Magnetization steps of spins 1/2 on a polyhedron of 8 triangles and 12 quadrilaterals

All 18 sites have spin s = 1/2. H = Σ J Sᵢ·Sⱼ over 36 bonds:
J = 1 on the path 1–2–…–18, 1–8, 1–17, 2–5, 2–7, 3–14, 3–17, 4–13, 5–11, 5–13, 6–11, 7–10, 8–16, 8–17, 9–16, 10–15, 11–13, 12–15, 14–18, 16–18
Bound the lowest energy E(S) of each total spin. With M the total Sᶻ, which M are provably the ground state's in H − hM?

Bounds on E(S) are rounded outwards (lower ones down, upper ones up), and the largest ε is rounded up. Gaps come from the printed bounds.

The polarized state has E(9) = 36×0.25 = 9. A magnon Σ uᵢS⁻ᵢ lowers this by ε if εuᵢ = Σⱼ J sⱼ(uᵢ − uⱼ). Here Σⱼ J sⱼ is 1.5 on {1,4,6,9,12,18}, 2 on {2,3,7,10,14,15} and 2.5 on {5,8,11,13,16,17}, which leads to ε(ε − 1/2)(ε − 3/2)(ε − 2)³(ε − 5/2)(ε − 7/2)(ε² − 4ε + 5/2)²(ε³ − 7ε² + 15ε − 39/4)² = 0. The largest ε is the top root of ε³ − 7ε² + 15ε − 39/4, just under 3.5431 (2-fold). Magnons are bosons whose hard cores and SᶻSᶻ repulsion (J > 0) only raise the energy, so E(9 − k) ≥ 9 − 3.5431k, and ε is the saturation field.

For S = 3, split H − 2M into solvable pieces and their symmetry images, whose minima add up to a lower bound. S(A) sums the spins on the sites A, and a ⊗ b → c gives the sizes of two spins and of their sum. M′ is a piece's own M:
  (2/9) S₅·S(4,6) − (1/3)M′ is least at 1/2 ⊗ 1 → 1/2: (2/9)×(−1) − (1/3)×(1/2) = −7/18; likewise S₈·S(1,9), S₁₁·S(6,12), S₁₃·S(4,12), S₁₆·S(9,18) and S₁₇·S(1,18)
  (5/36) S(1,8,17)² − (1/3)M′ is least at spin 1/2: (5/36)×(3/4) − (1/3)×(1/2) = −1/16; likewise S(4,5,13)², S(5,6,11)², S(8,9,16)², S(11,12,13)² and S(16,17,18)²
  (13/36) S(5,11,13)² is least at spin 1/2: (13/36)×(3/4) = 13/48; likewise S(8,16,17)²
  (1/2) S(1,3)·S(2,17) − (1/2)M′ is least at 1 ⊗ 1 → 0: (1/2)×(−2) − (1/2)×0 = −1 [12 images]
Bonds in several pieces get their full J: 2×1/2 = 1 on 1–2, 2–3, 2–5; 1/2 + 5/18 + 2/9 = 1 on 1–8; 13/18 + 5/18 = 1 on 5–11 (and bonds equivalent by symmetry). The pieces' fields total 2×1/2 + 3×1/3 = 2 on 1, 4, 5, 6, 8, 9, 11, 12, 13, 16, 17, 18; 4×1/2 = 2 on 2, 3, 7, 10, 14, 15. Subtract the squares' s(s+1) terms, 7/2. The sum is −6×7/18 − 6×1/16 + 2×13/48 − 12×1 − 7/2 = −53/3, so at M = S, E(S) ≥ −53/3 + 2S.

A moment bound minimizes ⟨H⟩ requiring only ⟨O†O⟩ ≥ 0 for spin polynomials O of a given degree, and that S² acts as S(S+1) in the moments used. From degree 2 it also uses two facts about a sector's lowest state: ⟨[H, Sᵢ·Sⱼ×Sₖ]⟩ = 0, and ⟨[O, [H, O]]⟩ ≥ 0 for O = Σ c Sᵢ·Sⱼ. At S = 3 the sizes are 21 (<0.1 s) and 867 (3 s) moments. Certified bounds on E(S), with the pieces retuned for each S:
S | multiplets | magnons ≥ | pieces ≥ | degree 1 ≥ | degree 2 ≥ | trial ≤
8 | 17 | 5.456 | 5.000 | −5.901 | 5.320 | 5.457
7 | 135 | 1.913 | 1.000 | −8.867 | 1.749 | 2.055
6 | 663 | −1.630 | −3.000 | −11.432 | −1.482 | −0.973
5 | 2244 | −5.173 | −7.000 | −13.604 | −4.194 | −3.483
4 | 5508 | −8.716 | −9.667 | −15.390 | −6.407 | −5.696
3 | 9996 | −12.259 | −11.667 | −16.801 | −8.144 | −7.486
2 | 13,260 | −15.802 | −12.000 | −17.847 | −9.396 | −8.729
1 | 11,934 | −19.345 | −12.000 | −18.538 | −10.140 | −9.690
0 | 4862 | −22.888 | −12.000 | −18.881 | −10.389 | −10.076

Relative to the spectrum's width, about 9 + 10.076 = 19.076, the worst gaps to the trial energies are 67% for magnons (at S = 0), 22% for pieces (at S = 3), 60% for degree 1 (at S = 8) and 3.7% for degree 2 (at S = 4).

M = S is lowest wherever its trial energy − hS is below the lower bound − hS′ of every other spin S′. That proves no step below saturation.